Bounds on the charge gap of 2,7-naphthoquinodimethane in the extended Hubbard model

The molecule is C₁₂H₁₀, with the SMILES [CH2]c1ccc2ccc([CH2])cc2c1. Its 12 carbons, numbered in that order, have one π orbital each, and the 13 bonds are 1–2–…–9, 10–11–12, 2–12, 5–11 and 8–10. The Hamiltonian is H = −t Σ hᵢⱼ + U Σ nᵢ↑nᵢ↓ + V Σ (nᵢ − 1)(nⱼ − 1), where hᵢⱼ = Σσ (c†ᵢσ cⱼσ + h.c.) hops along a bond. Here t = 1, U = 8 and V = 1 on the bonds, so energies are in units of t.

E(N) is the lowest energy of this finite lattice model with N π electrons and any spin. We bound Δ = E(13) + E(11) − 2E(12), the model's ionization energy less its electron affinity.

Bounds are rounded outwards (lower ones down, upper ones up). Differences and percentages come from the printed numbers.

The Hückel levels are ±2.3583, ±1.8478, ±1.4142, ±1.1994, ±0.7654 and 0 (twice), so 12 free electrons leave an open shell, with two in the two orbitals at 0. The interaction alone is least for occupations such as 111111111110, 111111111111 and 211111111111, with 11, 12 and 13 electrons. The graph is bipartite, so particle–hole symmetry gives E(13) = E(11) + 8.

energy | N = 11 | N = 12 | N = 13 | second difference
free electrons | −15.1702 | −15.1702 | −15.1702 | 0.0000
least interaction energy | 0 | 0 | 8 | 8
best determinant found (upper bounds) | −4.656 | −3.600 | 3.344 | 5.888
Lanczos vector (upper bounds) | −6.276 | −4.528 | 1.724 | 4.504

The Lanczos vectors have spins 1/2, 1 and 1/2. To prove Δ > 0, lower bounds on E(11) and E(13) must add up to more than 2×(−4.528) = −9.056. For each N we minimize ⟨H⟩ over moments for which ⟨A†B⟩ is a positive semidefinite matrix and ⟨A†(Σnᵢ − N)⟩ = 0, averaging over the symmetry (1↔9, 2↔8, 3↔7, 4↔6, 10↔12), and verify the dual solution in interval arithmetic. For N = 11 and 13 every multiplet has a member with total Sᶻ = ½, so that is fixed too. Rung 0 draws A and B from 1, cᵢσ, nᵢ, nᵢ↑nᵢ↓, cᵢ↑cᵢ↓ and the spins Sᵢ, and each later rung adds a family, all together with adjoints, spin-rotated images and i ↔ j.

rung | added | most moments | seconds | E(11) ≥ | E(12) ≥ | E(13) ≥ | Δ ≥ | Δ ≤
0 | – | 474 | 0.7 | −15.938 | −15.170 | −7.938 | −14.820 | 25.788
1 | nᵢ↓cᵢ↑ on the 12 atoms | 680 | 0.8 | −9.584 | −6.823 | −1.584 | −2.112 | 9.094
2 | c†ᵢσ cⱼσ′ and cᵢσ cⱼσ′ on the 13 bonds | 1966 | 13 | −8.391 | −5.957 | −0.391 | 0.274 | 7.362
3 | Sᶻᵢcⱼ↑ + S⁻ᵢcⱼ↓ on the 13 bonds | 2738 | 25 | −7.813 | −5.231 | 0.187 | 1.430 | 5.910
4 | nᵢcⱼ↑ on the 13 bonds | 4024 | 69 | −7.421 | −5.116 | 0.579 | 2.214 | 5.680

Rung 2 is the first to prove Δ > 0. By the last, 12 electrons are favoured over both 11 and 13 for every chemical potential between −4.528 + 7.421 = 2.893 and 0.579 + 4.528 = 5.107. Rung 4 shows that the determinants' 5.888 is too high. The last brackets on the three energies are 1.145, 0.588 and 1.145 wide, which makes that on Δ 3.466 wide, or 77% of the trial states' |Δ|.

Rung 3 gives these bounds when it is told less about the sector.

rung 3 with | E(11) ≥ | E(12) ≥ | E(13) ≥ | Δ ≥ | Δ ≤
no condition on Sᶻ | −7.851 | −5.231 | 0.149 | 1.354 | 5.910
only ⟨Σnᵢ⟩ = N | −7.851 | −5.231 | 0.149 | 1.354 | 5.910

These are some of the last rung's uncertified moments, with the symmetry-averaged trial states' in brackets.

moment | N = 11 | N = 12 | N = 13
⟨n₁⟩ | 0.962 (0.961) | 1.000 (1.000) | 1.038 (1.039)
⟨n₂⟩ | 0.906 (0.926) | 1.000 (1.000) | 1.094 (1.074)
⟨n₃⟩ | 0.922 (0.916) | 1.000 (1.000) | 1.078 (1.083)
⟨n₄⟩ | 0.919 (0.916) | 1.000 (1.000) | 1.081 (1.084)
⟨n₅⟩ | 0.886 (0.827) | 1.000 (1.000) | 1.114 (1.173)
⟨n₁₀⟩ | 0.907 (0.926) | 1.000 (1.000) | 1.093 (1.075)
⟨n₁₁⟩ | 0.883 (0.885) | 1.000 (1.000) | 1.117 (1.115)
Σ⟨nᵢ↑nᵢ↓⟩ | 0.465 (0.487) | 0.582 (0.556) | 1.465 (1.487)

For other values of V rung 2 gives:

V | E(11) | E(12) | E(13) | Δ ≥ | trial Δ | Δ ≤
0 | [−7.610, −5.808] | [−5.417, −4.056] | [0.390, 2.192] | 0.892 | 4.496 | 7.218
2 | [−9.360, −6.923] | [−6.645, −5.122] | [−1.360, 1.077] | −0.476 | 4.398 | 7.444
4 | [−14.377, −12.210] | [−10.928, −8.365] | [−6.377, −4.210] | −4.024 | 0.310 | 5.436
8 | [−57.716, −57.246] | [−49.875, −49.267] | [−49.716, −49.246] | −8.898 | −7.958 | −6.742